Is the CCSD density matrix that of any state? H₃SiNH₂ with N–H at 1.2 Å, (6e, 6o)

The model geometry is Cs, with these bond lengths in Å: Si–N 1.73; N–H1, N–H2 1.01; Si–H3, Si–H4 1.49; Si–H5 1.50. Angles: H5–Si–N 116°, H3–Si–N 108°, H1–N–Si 121°. Dihedrals: H5–Si–N–H1 75°, H3–Si–N–H1 −45°, H4–Si–N–H1 −165°. From there N–H1 and N–H2 are set to 1.2 Å, the pieces moving rigidly. H is the Coulomb Hamiltonian of 6 electrons in the 6 natural orbitals of a ¹A′ CASSCF/def2-SVP solution, with 10 inner orbitals (8 a′, 2 a″) kept full. This finite model is defined by its integrals in double precision, and its lower bounds say nothing about the continuum.

Orbitals (Cs labels; main atomic weights; outer means beyond the valence shells):
1 (a′): on N; N 2p 86%
2 (a′): σ(N–H); N 2p 41%, H1/H2 1s 37%
3 (a″): σ(N–H); N 2p 57%, H1/H2 1s 42%
4 (a′): σ*(N–H); H1/H2 1s 56%, N 2p 20%
5 (a″): σ*(N–H); H1/H2 1s 54%, N 2p 40%
6 (a′): partly outer N p

The determinant Φ with occupations |222000⟩ lies at −346.1220 hartree. E is H's lowest singlet eigenvalue, in millihartree (mEh) from there, and −E will be called the correlation energy. Which positivity conditions do the CCSD moments break, and does that take the CCSD energy below E?

Energy bounds are rounded outwards (lower ones down, upper ones up), and the Hartree–Fock, MP2, CCSD and CCSD(T) energies towards E. The bounds' gaps, and the percentages that follow, come from the printed numbers.

⟨H⟩ is linear in the one- and two-electron density matrices (the moments), so its minimum under conditions that every state obeys is a lower bound, here certified in interval arithmetic. The minimizing moments are called the optimum. With annihilators a, occupations n = a†a and their total N, ⟨B†B⟩ ≥ 0 for any linear combination B of monomials aa (D), a†a† (Q) or a†a (G). For aaa (T1) or a†aa (T2), the three-electron terms cancel in ⟨B†B + BB†⟩ ≥ 0. The moments are spin-invariant, and obey the sum rules ⟨X(N − 6)⟩ = ⟨XS_z⟩ = 0 for X = 1 or a†a.

Full CI (95 ¹A′ functions) gives a state Ψ with the leading weights |222000⟩ 0.956, |211110⟩ 0.011, |202200⟩ 0.0065, |220020⟩ 0.0063, |112101⟩ 0.0053, |121011⟩ 0.0051. Ψ proves E ≤ −85.491 and is numerically exact, so a lower bound's gap to that is its own slack. MP2, CCSD (iterated from the CISD amplitudes) and CCSD(T) are floating-point values for the same H, on the restricted Hartree–Fock solution that Φ relaxes to. Its HOMO–LUMO gap is 0.94 hartree. In mEh from Φ, it lies at −0.097, MP2 at −71.754, CCSD at −85.011 and CCSD(T) at −85.165.

The CCSD moments are symmetrized matrix elements between its left (Λ) and right states. They obey the sum rules and give its energy, but since the two states differ, squares need not be positive. Like the optima, they are uncertified. In this selection, n with no arrow counts both spins, and S is an orbital's spin.
rounded mean of | Ψ | CCSD | DQG+T1+T2 | DQG
n₁ | 1.978 | 1.979 | 1.978 | 1.976
n₂ | 1.968 | 1.968 | 1.967 | 1.964
n₃ | 1.965 | 1.966 | 1.965 | 1.964
n₄ | 0.036 | 0.035 | 0.036 | 0.037
n₅ | 0.032 | 0.031 | 0.032 | 0.036
n₆ | 0.021 | 0.021 | 0.021 | 0.024
a†₄↑a†₄↓a₂↓a₂↑ | −0.081 | −0.081 | −0.082 | −0.087
a†₅↑a†₅↓a₃↓a₃↑ | −0.081 | −0.080 | −0.081 | −0.092
a†₆↑a†₆↓a₁↓a₁↑ | −0.070 | −0.070 | −0.071 | −0.079
S₄·S₅ | −0.008 | −0.008 | −0.008 | −0.007
S₂·S₃ | −0.008 | −0.008 | −0.008 | −0.007

An eigenvalue is the least value of a condition's mean square over B with coefficients of norm 1. For the CCSD moments:
condition | eigenvalue | its operator B
D | −0.00007 | 0.70 a₅↓a₄↑ − 0.70 a₅↑a₄↓ + 0.10 a₆↓a₅↑ − 0.10 a₆↑a₅↓ + …
Q | −0.00008 | 0.70 a†₂↑a†₃↓ − 0.70 a†₂↓a†₃↑ + …
G | −0.00008 | 0.85 a†₂↑a₅↓ + 0.51 a†₃↑a₄↓ + …
T1 | above −10⁻⁵ | –
T2 | −0.00004 | 0.37 n₅↓a₄↑ + 0.36 a†₃↑a₅↑a₂↑ + 0.31 n₄↓a₄↑ + 0.27 n₆↑a₄↑ + 0.26 n₅↑a₄↑ + …

CCSD violates D, for example on orbitals 3 [σ(N–H)] and 4, 5 [σ*(N–H)]. Take B₁ = a₃↓a₃↑, B₂ = a₄↓a₄↑ and B₃ = a₅↓a₅↑.
rounded mean of | Ψ | CCSD
B₁†B₁ = n₃↑n₃↓ | 0.97411 | 0.97446
B₂†B₂ = n₄↑n₄↓ | 0.00930 | 0.00901
B₃†B₃ = n₅↑n₅↓ | 0.00762 | 0.00725
B₁†B₂ = a†₃↑a†₃↓a₄↓a₄↑ | −0.04522 | −0.04502
B₁†B₃ = a†₃↑a†₃↓a₅↓a₅↑ | −0.08056 | −0.07976
B₂†B₃ = a†₄↑a†₄↓a₅↓a₅↑ | 0.00595 | 0.00601
For B = B₁ − 5B₂ + 15B₃, the last column gives ⟨B†B⟩ = 0.97446 + 25×0.00901 + 225×0.00725 + 10×0.04502 − 30×0.07976 − 150×0.00601 = −0.01314, against 0.06401 in Ψ.

CCSD violates Q, for example on orbitals 2, 3 [σ(N–H)] and 4, 5 [σ*(N–H)]. Take B₁ = a†₄↑a†₅↓, B₂ = a†₄↓a†₅↑ and B₃ = a†₂↑a†₃↓.
rounded mean of | Ψ | CCSD
B₁†B₁ = (1−n₄↑)(1−n₅↓) = 1 − n₄↑ − n₅↓ + n₄↑n₅↓ | 0.97191 | 0.97217
B₂†B₂ = (1−n₄↓)(1−n₅↑) = 1 − n₄↓ − n₅↑ + n₄↓n₅↑ | 0.97191 | 0.97217
B₃†B₃ = (1−n₂↑)(1−n₃↓) = 1 − n₂↑ − n₃↓ + n₂↑n₃↓ | 0.00584 | 0.00551
B₁†B₂ = a₅↓a₄↑a†₄↓a†₅↑ = a†₄↓a†₅↑a₅↓a₄↑ | −0.00513 | −0.00519
B₁†B₃ = a₅↓a₄↑a†₂↑a†₃↓ = a†₂↑a†₃↓a₅↓a₄↑ | −0.06108 | −0.06052
B₂†B₃ = a₅↑a₄↓a†₂↑a†₃↓ = a†₂↑a†₃↓a₅↑a₄↓ | 0.04202 | 0.04204
For B = 3B₁ − 2B₂ + 46B₃, the last column gives ⟨B†B⟩ = 9×0.97217 + 4×0.97217 + 2116×0.00551 + 12×0.00519 − 276×0.06052 − 184×0.04204 = −0.07923, against 0.46407 in Ψ.

CCSD violates G, for example on orbitals 2, 3 [σ(N–H)] and 4, 5 [σ*(N–H)]. Take B₁ = a†₅↑a₂↓, B₂ = a†₄↑a₃↓ and B₃ = a†₂↑a₅↓.
rounded mean of | Ψ | CCSD
B₁†B₁ = n₂↓(1−n₅↑) = n₂↓ − n₂↓n₅↑ | 0.97247 | 0.97270
B₂†B₂ = n₃↓(1−n₄↑) = n₃↓ − n₃↓n₄↑ | 0.97088 | 0.97114
B₃†B₃ = (1−n₂↑)n₅↓ = n₅↓ − n₂↑n₅↓ | 0.00475 | 0.00441
B₁†B₂ = a†₂↓a₅↑a†₄↑a₃↓ = −a†₂↓a†₄↑a₅↑a₃↓ | 0.00436 | 0.00441
B₁†B₃ = a†₂↓a₅↑a†₂↑a₅↓ = −a†₂↑a†₂↓a₅↓a₅↑ | 0.02634 | 0.02641
B₂†B₃ = a†₃↓a₄↑a†₂↑a₅↓ = −a†₂↑a†₃↓a₅↓a₄↑ | 0.06108 | 0.06052
For B = B₁ + 2B₂ − 32B₃, the last column gives ⟨B†B⟩ = 0.97270 + 4×0.97114 + 1024×0.00441 + 4×0.00441 − 64×0.02641 − 128×0.06052 = −0.04606, against 0.23343 in Ψ.

The lower bounds L are:
conditions | L | gap over −E | seconds
DQ | −432.191 | 406% | 0.03
DQG | −89.509 | 4.7% | 0.06
DQG+T1 | −86.866 | 1.6% | 0.09
DQG+T1+T2 | −85.736 | 0.29% | 0.4
Each comes with an identity ⟨H⟩ − L = a sum of squares, which holds for any moments that obey the sum rules. Split by condition, the certificates found give, in mEh:
certificate | moments | D | Q | G | T1 | T2 | rounding | ⟨H⟩ − L
DQ | Ψ | 174.316 | 172.383 | – | – | – | 0.001 | 346.700
DQ | CCSD | 174.601 | 172.578 | – | – | – | 0.001 | 347.180
DQG | Ψ | 0.393 | 0.474 | 3.150 | – | – | 0.001 | 4.018
DQG | CCSD | 0.391 | 0.444 | 3.662 | – | – | 0.001 | 4.498
DQG+T1 | Ψ | 0.042 | 0.034 | 1.014 | 0.284 | – | 0.001 | 1.375
DQG+T1 | CCSD | −0.014 | −0.034 | 1.612 | 0.290 | – | 0.001 | 1.855
DQG+T1+T2 | Ψ | 0.000 | 0.002 | 0.132 | 0.005 | 0.105 | 0.001 | 0.245
DQG+T1+T2 | CCSD | 0.000 | −0.002 | 0.513 | 0.006 | 0.208 | 0.000 | 0.725

CCSD is at least 0.480 mEh above E (about 0.56% of −E), although no state has its moments. CCSD(T) is at least 0.326 mEh above E (about 0.38% of −E). MP2 is at least 13.737 mEh above E (about 16% of −E).